Quantum bond vibrations in the dication of octatetraene, C₈H₁₀²⁺

In a Su–Schrieffer–Heeger model without Coulomb terms, 6 π electrons in all, each of spin ½, move on 8 carbon atoms, bonded along 1–2–3–4–5–6–7–8. The one-electron matrix h has −t on each of the 7 bonds, and each t is the coordinate of its own untruncated oscillator, with the potential (t − 1)²/κ and the quantum ω. In units of an unstrained bond's hopping, κ = 1 and ω = 0.1. Enclose the ground energy E, counted from the free oscillators' zero-point energy.

Bounds are rounded outwards (lower ones down, upper ones up), and both terms of a bond's energy are rounded so as to lower it. The tables' gaps come from the printed numbers.

At t = 1, det(x + h) = (x − 1)(x + 1)(x³ − 3x − 1)(x³ − 3x + 1). The occupied Hückel levels are −1.879, −1.532, −1.000, which before rounding give −8.823. A Lewis structure that doubles 1–2, 3–4, 5–6, at t = 2, gives E ≤ −3·3 = −9.

At any geometry the electrons' energy is at least −tr|X| − 2μ, with X = h − μ, and tr|X| ≤ tr(A + XA⁻¹X)/2 for every matrix A > 0. That is quadratic in the t's, so H lies above a set of softened harmonic oscillators. For μ = 0 and a diagonal A, each atom adds −A/2. A bond gains −ct², with c the mean of 1/A on its two atoms, and its ground energy is −c/(1 − κc) + (ω/2)(√(1 − κc) − 1).
A = 2.3, as in McClelland's bound, gives E ≥ −8·1.15 − 7(0.7693 + 0.0125) = −14.6726. Better, take A = 1.9 on the two atoms with one bond and 2.5 on the six atoms with two bonds:
two bonds of type 1–2: c = 44/95, 1 − κc = 51/95, energy −0.8628 − 0.0134
five bonds of type 2–2: c = 2/5, 1 − κc = 3/5, energy −0.6667 − 0.0113
So E ≥ −(2·1.9 + 6·2.5)/2 − 2·0.8762 − 5·0.678 = −14.5424.

From above, relaxing the bonds to t = 1 + κp, with p the bond order, moves the levels to −3.01, −2.51, −1.75, at an elastic cost of 2.872. From the unrounded levels, that determinant gives E ≤ −11.674, and mixing in states with one phonon and one electron–hole pair gives E ≤ −11.710 (10 ms). The unrounded levels' HOMO–LUMO gap goes from 0.653 to 1.264. The tables give upper minus lower bound relative to the upper bound's gain over Hückel, here 2.887. The choice A = |X|, with μ at the Fermi level, makes the inequality exact at one geometry. At the relaxed one its diagonal is 1.75, 2.33, 2.11, 2.20, 2.20, 2.11, 2.33, 1.75. The first two rows are worked above, and each later bound is a separate certificate with a full matrix A.
A | E ≥ | gap
a number | −14.6726 | 103%
by number of bonds | −14.5424 | 98%
|X| with every t ≈ 1.63 | no bound: the oscillators are unstable | undefined
|X| at the relaxed geometry | −11.847 | 4.7%
optimized (40 ms) | −11.840 | 4.5%

At the relaxed geometry the comparison potential touches the true one and is convex, so for classical nuclei that geometry is the global minimum (to 10⁻⁶ in energy). The optimized A leaves frequencies of 0.37, 0.40, 0.47, 0.55, 0.62, 0.70, 0.72 times ω. Against the determinant it loses 0.166, 3.5% of that in the potential's minimum and 96.5% in zero-point energy, while the phonon admixture gains 0.036. Uncertified:
bonds | Hückel p | relaxed t | mean t in the lower bound
1–2, 7–8 | 0.71 | 1.74 | 1.73
2–3, 6–7 | 0.63 | 1.62 | 1.60
3–4, 5–6 | 0.51 | 1.46 | 1.47
4–5 | 0.71 | 1.77 | 1.73

one change | range of relaxed t | E ≥, relaxed A | E ≥, optimized A | E ≤ | gap
ω = 0.03 | as above | −11.727 | −11.726 | −11.685 | 1.4%
ω = 0.3 | as above | −12.191 | −12.142 | −11.772 | 13%
ω = 0.5 | as above | −12.535 | −12.420 | −11.823 | 20%
ω = 1 | as above | −13.394 | −13.049 | −11.922 | 36%
κ = 0.1 | 1.05 to 1.07 | −9.128 | −9.128 | −9.111 | 5.9%
κ = 0.2 | 1.10 to 1.14 | −9.432 | −9.431 | −9.400 | 5.4%
κ = 0.3 | 1.15 to 1.22 | −9.734 | −9.734 | −9.688 | 5.3%
κ = 1.2 | 1.54 to 1.93 | unstable | −12.443 | −12.289 | 4.4%
κ = 1.5 | 1.65 to 2.18 | unstable | −13.356 | −13.159 | 4.5%